Freezing one spin at a time: a lower bound for a 12-site piece of the triangular lattice in the attractive Hubbard model

The sites, with one orbital each, lie on a triangular grid:

 1       2   3
   4   5   6
 7   8   9  10  11
              12

The 19 nearest-neighbour bonds are 2–3, 4–5–6, 7–8–9–10–11–12, 1–4, 2–5, 2–6, 3–6, 4–7, 4–8, 5–8, 5–9, 6–9, 6–10 and 10–12. The Hamiltonian is H = −t Σ hᵢⱼ + U Σ nᵢ↑nᵢ↓, where hᵢⱼ = Σσ (c†ᵢσ cⱼσ + h.c.) hops along a bond. Here t = −1 and U = −2, so energies are in units of |t|.

We bound E₀, the lowest energy of this finite lattice model with 10 electrons, from below using only 12×12 matrices.

Bounds are rounded outwards (lower ones down, upper ones up), unless marked “about”. Gaps and percentages come from the printed numbers.

The one-electron levels are −2.210, −1.849, −1.634, −1.248, −1, −0.851, −0.154, 0.219, 0.774, 1.842, 2.344 and 3.767, so 10 free electrons close a shell below a gap of 0.149. Minimizing the one-body part and the interaction separately gives about −25.88. From above, the best determinant found gives −20.735 and a Lanczos vector of spin 0 over 627,264 determinants gives E₀ ≤ −21.302, a correlation energy of 0.567.

Every multiplet has a state with five electrons of each spin. Write H = H↑ + H↓, where H↑ has the up spins' one-body terms and half of the interaction. The down electrons don't move in H↑ (a Falicov–Kimball model), so its minimum is found by freezing them on five sites, lowering those by 1, and filling the lowest five levels. H↓ has the same minimum. There are 792 patterns, in 582 symmetry classes, and all were bounded in interval arithmetic in 0.03 s. These are the lowest eight and the highest two. A bond is cut if just one of its ends holds a frozen electron.

frozen on | equivalent patterns | bonds cut | moving electrons there | energy ≥
{2, 4, 6, 8, 10} | 1 | 14 | 3.43 | −10.9248
{2, 4, 6, 10, 11} | 2 | 12 | 3.27 | −10.8827
{2, 4, 6, 8, 9} | 1 | 12 | 3.39 | −10.8738
{3, 4, 6, 8, 10} | 1 | 13 | 3.35 | −10.8699
{4, 6, 8, 9, 11} | 2 | 13 | 3.34 | −10.8645
{2, 4, 6, 9, 11} | 2 | 14 | 3.29 | −10.8629
{2, 4, 6, 8, 11} | 2 | 14 | 3.30 | −10.8607
{4, 5, 6, 9, 11} | 2 | 12 | 3.30 | −10.8571
{1, 3, 4, 7, 11} | 2 | 7 | 2.48 | −10.0384
{1, 3, 5, 7, 11} | 2 | 12 | 2.56 | −9.9845

With {2, 4, 6, 8, 10} frozen, the filled levels are −2.783, −2.578, −2.333, −1.924 and −1.307, and the next is −1.000. No pattern cuts more than its 14 bonds. Before rounding, the filled levels add up to the table's first energy, so E₀ ≥ 2×(−10.9248) = −21.8496. That closes 88% of the distance from −25.88 to the upper bound and leaves 97% of the correlation energy.

Nothing yet makes the frozen and the moving electrons share one density, as the two spins do at Sᶻ = 0 in any multiplet. Adding Σ wᵢ(nᵢ↑ − nᵢ↓) to H↑ and subtracting it from H↓ leaves H unchanged, and keeps the halves mirror images. A moving electron now pays wᵢ and a frozen one −wᵢ. The table gives mean densities per spin and site for the pattern above, each rounded on its own, and tuned values of w, with w₁ = 0.

equivalent sites | frozen | moving | trial state | w
1 | 0 | 0.13 | 0.16 | 0
2 | 1 | 0.67 | 0.45 | −0.33
3 | 0 | 0.36 | 0.14 | −0.2
4 | 1 | 0.66 | 0.63 | −0.35
5 | 0 | 0.32 | 0.44 | −0.28
6 | 1 | 0.71 | 0.57 | −0.38
7 | 0 | 0.29 | 0.18 | −0.07
8 | 1 | 0.73 | 0.47 | −0.29
9 | 0 | 0.34 | 0.45 | −0.28
10 | 1 | 0.66 | 0.50 | −0.33
11, 12 | 0 | 0.07 | 0.50 | −0.27

lowest patterns now | bonds cut | filled levels' sum ≥ | Σw over the pattern | energy ≥
{2, 4, 10, 11, 12} | 9 | −12.3188 | −1.55 | −10.7688
{2, 3, 4, 8, 10} | 13 | −12.2672 | −1.5 | −10.7672
{1, 5, 9, 11, 12} | 10 | −11.8672 | −1.1 | −10.7672
{4, 5, 9, 11, 12} | 11 | −12.2162 | −1.45 | −10.7662
{1, 5, 6, 9, 11} | 11 | −11.9753 | −1.21 | −10.7653
{4, 5, 6, 9, 11} | 12 | −12.3250 | −1.56 | −10.7650

So E₀ ≥ 2×(−10.7688) = −21.5376, and the gap shrinks by 57%, to 42% of the correlation energy. For other U and electron numbers N the same steps give:

U | N | a lowest pattern at w = 0 | bonds cut | E₀ ≥ | with tuned w | E₀ ≤ (determinant)
−4 | 10 | {2, 4, 6, 8, 10} | 14 | −29.204 | −28.667 | −26.754
0.5 | 10 | {1, 3, 5, 7, 8} | 10 | −15.200 | −14.909 | −14.749
2 | 10 | {1, 5, 7, 11, 12} | 10 | −13.640 | −12.881 | −11.806
4 | 10 | {1, 2, 3, 11, 12} | 6 | −12.477 | −11.440 | −8.882
8 | 10 | {1, 2, 3, 11, 12} | 6 | −11.633 | −10.225 | −6.852
16 | 10 | {1, 2, 3, 11, 12} | 6 | −11.017 | −9.558 | −6.213
−2 | 4 | {6, 9} | 7 | −9.990 | −9.778 | −9.307
−2 | 6 | {5, 6, 10} | 10 | −14.450 | −14.187 | −13.625
−2 | 8 | {2, 4, 6, 10} | 12 | −18.434 | −18.096 | −17.454
−2 | 12 | {2, 4, 6, 8, 10, 11} | 14 | −25.179 | −24.766 | −24.003
−2 | 14 | {3, 4, 5, 6, 8, 10, 11} | 12 | −27.447 | −27.218 | −26.468
−2 | 16 | {1, 3, 5, 6, 7, 8, 10, 11} | 13 | −29.276 | −29.013 | −28.313